Moment hierarchy for the spin-1/2 Heisenberg model on the staggered dimer cubic lattice, J = (−1, 0.8, 0.2)

Spins 1/2 sit on the infinite staggered dimer cubic lattice. Its 3D cell has two sites (A1, A2), and A2(−1,1,1) is A2 shifted by (−1,1,1) cells. Each cell's six bonds form three symmetry classes:
class 1, J₁ = −1: A1–A2 (making dimers)
class 2, J₂ = 0.8: A1–A2(−1,1,1) (making dimers)
class 3, J₃ = 0.2: A1–A2(−1,0,0), A1–A2(0,0,1), A1–A2(−1,1,0), A1–A2(0,1,1) (making sheets)
H = Σ J Sᵢ·Sⱼ counts each bond once, with ħ = 1. Bound the ground-state energy per site, e.

Bounds and proved ranges are rounded outwards (lower ends down, upper ends up), and a tiny safety margin can shift even round values. Gaps and percentages come from the printed numbers.

Let c₁, c₂, c₃ be the means of ⟨S·S⟩ over each class. Then e = −0.5 c₁ + 0.4 c₂ + 0.4 c₃. Adding angular momenta shows −c₁ ≥ −1/4 on a bond and c₂ + c₃ ≥ −1 on a two-arm star (A1, A2(−1,0,0), A2(−1,1,1)). Multiplying by 0.5 and 0.4 and summing gives e ≥ −0.5250.

Any state bounds e from above. These repeat a unit along the given cell vectors, perhaps with commuting or disjoint gates on top, so that interval arithmetic can evaluate them on the infinite lattice.
optimized unit | repeated by | e ≤
14 unentangled spins | (2,−2,−1) (1,1,1) (1,0,2) | −0.2358
14 spins with 42 commuting gates exp(−iθSᶻSᶻ), one a bond, in local axes | (2,−2,−1) (1,1,1) (1,0,2) | −0.3008
one 16-site cluster | (2,−2,0) (1,1,0) (1,0,2) | −0.3339
one 16-site cluster joined by four 4-site gates | (2,0,0) (1,−2,0) (0,1,2) | −0.3345

The matrix ⟨P†Q⟩ over any list of operators is positive semidefinite in every state. A ground state averaged over symmetries keeps its energy, so entries can be equated under translations and 16 point operations, and many vanish or coincide by spin symmetries and time reversal. Optimizing over the remaining entries, or moments, is a semidefinite program, whose dual certificate is verified in interval arithmetic. The list is centred on A1, with 1 included, and reach is the sum of an operator's sites' distances from the centre, in bonds. For example, with A1, A2, A2(−1,1,1) as sites 0 to 2, the matrix's real part, summed over components, includes
P \ Q | S₀ | S₁ | S₂ | iS₀×S₁ | iS₀×S₂
S₀ | 3/4 | c₁ | c₂ | −c₁ | −c₂
S₁ | c₁ | 3/4 | ⟨S₁·S₂⟩ | c₁ | 0
S₂ | c₂ | ⟨S₁·S₂⟩ | 3/4 | 0 | c₂
iS₀×S₁ | −c₁ | c₁ | 0 | 3/8 − (1/2)c₁ | (1/2)⟨S₁·S₂⟩
iS₀×S₂ | −c₂ | 0 | c₂ | (1/2)⟨S₁·S₂⟩ | 3/8 − (1/2)c₂

rung | operators added (how many) | moments | e ≥ | relative gap to −0.3345 | uncertified c₁, c₂, c₃ | seconds
1 | Sᵢ to reach 1 (7) | 7 | −0.7395 | 121% | 0.70, −0.67, −0.31 | <0.1
2 | Sᵢ to reach 3 (63) | 63 | −0.7395 | 121% | 0.70, −0.67, −0.31 | <0.1
3 | Sᵢ·Sⱼ on bonds to reach 3 (36) | 117 | −0.4367 | 31% | 0.21, −0.62, −0.22 | <0.1
4 | Sᵢ×Sⱼ on bonds to reach 5 (114) | 505 | −0.3614 | 8.0% | 0.17, −0.61, −0.08 | 0.5
5 | rank-2 SᵢSⱼ on bonds to reach 3 (36) | 505 | −0.3614 | 8.0% | 0.17, −0.61, −0.08 | 0.6
6 | products of spins two steps apart to reach 2 (99) | 1243 | −0.3583 | 7.1% | 0.16, −0.63, −0.07 | 2
7 | three-spin products to reach 2 (60) | 1349 | −0.3560 | 6.4% | 0.16, −0.63, −0.06 | 2
8 | Sᵢ to reach 4 (129); Sᵢ·Sⱼ on bonds to reach 7 (264); rank-2 SᵢSⱼ on bonds to reach 5 (114); three-spin products to reach 4 (228) | 4061 | −0.3543 | 5.9% | 0.16, −0.64, −0.05 | 29
Rank 2 is the symmetric traceless part of the tensor product, and pairs two steps apart get all three products. Three-spin products live on connected triples, as Sᵢ(Sⱼ·Sₖ) and Sᵢ·(Sⱼ×Sₖ). The levels of a bond require −c₁ ≥ −0.25, but rungs 1 and 2 have −0.70 and −0.70. Rung 3 has −0.21.

Starting from rung 7's −0.3560, each group of operators is either dropped or extended by one shell, and the extensions' gains were used to choose rung 8:
operators | e ≥ if dropped | next reach (how many) | moments | e ≥ if extended
Sᵢ | −0.3644 | 4 (129) | 1870 | −0.3558
Sᵢ·Sⱼ on bonds | −0.3561 | 5 (114) | 1687 | −0.3560
Sᵢ×Sⱼ on bonds | −0.3683 | 7 (264) | 2500 | −0.3549
rank-2 SᵢSⱼ on bonds | −0.3560 | 5 (114) | 1687 | −0.3560
products of spins two steps apart | −0.3579 | not run | – | –
three-spin products | −0.3583 | 3 (180) | 1652 | −0.3548
Dropping Sᵢ×Sⱼ on bonds costs most, 0.0123 or 57% of that rung's gap. Adding Sᵢ·Sⱼ on bonds gained 0.3028 at first, but only 0.0001 of that is lost by dropping them now.

Rung 8 raises the −0.5250 worked out above to −0.3543, with a separate certificate that isn't printed. So −0.3543 ≤ e ≤ −0.3345, which is 0.0987 to 0.1185 below the unentangled state's −0.2358. Diagonalizing 20 sites with periods (2,−1,−1) (1,0,2) (0,2,0) gives an uncertified −0.3405. Minimizing and maximizing a mean under rung 7 and e ≤ −0.3345 bounds it too.
symmetry-averaged mean | rung 8, uncertified | best trial state | proved range
c₁ | 0.161 | 0.112 | 0.056 to 0.232
c₂ | −0.636 | −0.688 | −0.733 to −0.434
c₃ | −0.049 | −0.009 | −0.174 to 0.023
S·S on A1–A1(1,0,0) (2 steps) | 0.024 | not run | −0.060 to 0.100
S·S on A1–A1(0,1,0) (2 steps) | 0.038 | not run | −0.170 to 0.211
S·S on A1–A2(0,1,0) (3 steps) | 0.021 | not run | −0.194 to 0.232
S·S on A1–A2(−1,0,1) (3 steps) | −0.035 | not run | not run
S·S on A1–A1(1,1,0) (4 steps) | 0.008 | not run | not run

At other values of J₂, rung 7 and a state with commuting gates, its repeating unit and angles chosen afresh for each row, give these bounds, beside the rung's uncertified means:
J₂ | e ≥ | e ≤ | relative gap | c₁ | c₂ | c₃ | S·S on A1–A1(1,0,0)
0.2 | −0.2271 | −0.2138 | 6.2% | 0.23 | 0.03 | −0.29 | −0.18
0.4 | −0.2481 | −0.2191 | 13% | 0.21 | −0.39 | −0.17 | −0.02
0.6 | −0.2963 | −0.2508 | 18% | 0.19 | −0.55 | −0.09 | 0.02
1 | −0.4212 | −0.3758 | 12% | 0.14 | −0.67 | −0.04 | 0.02
1.2 | −0.4892 | −0.4499 | 8.7% | 0.12 | −0.69 | −0.03 | 0.02
1.6 | −0.6302 | −0.5999 | 5.1% | 0.10 | −0.72 | −0.02 | 0.02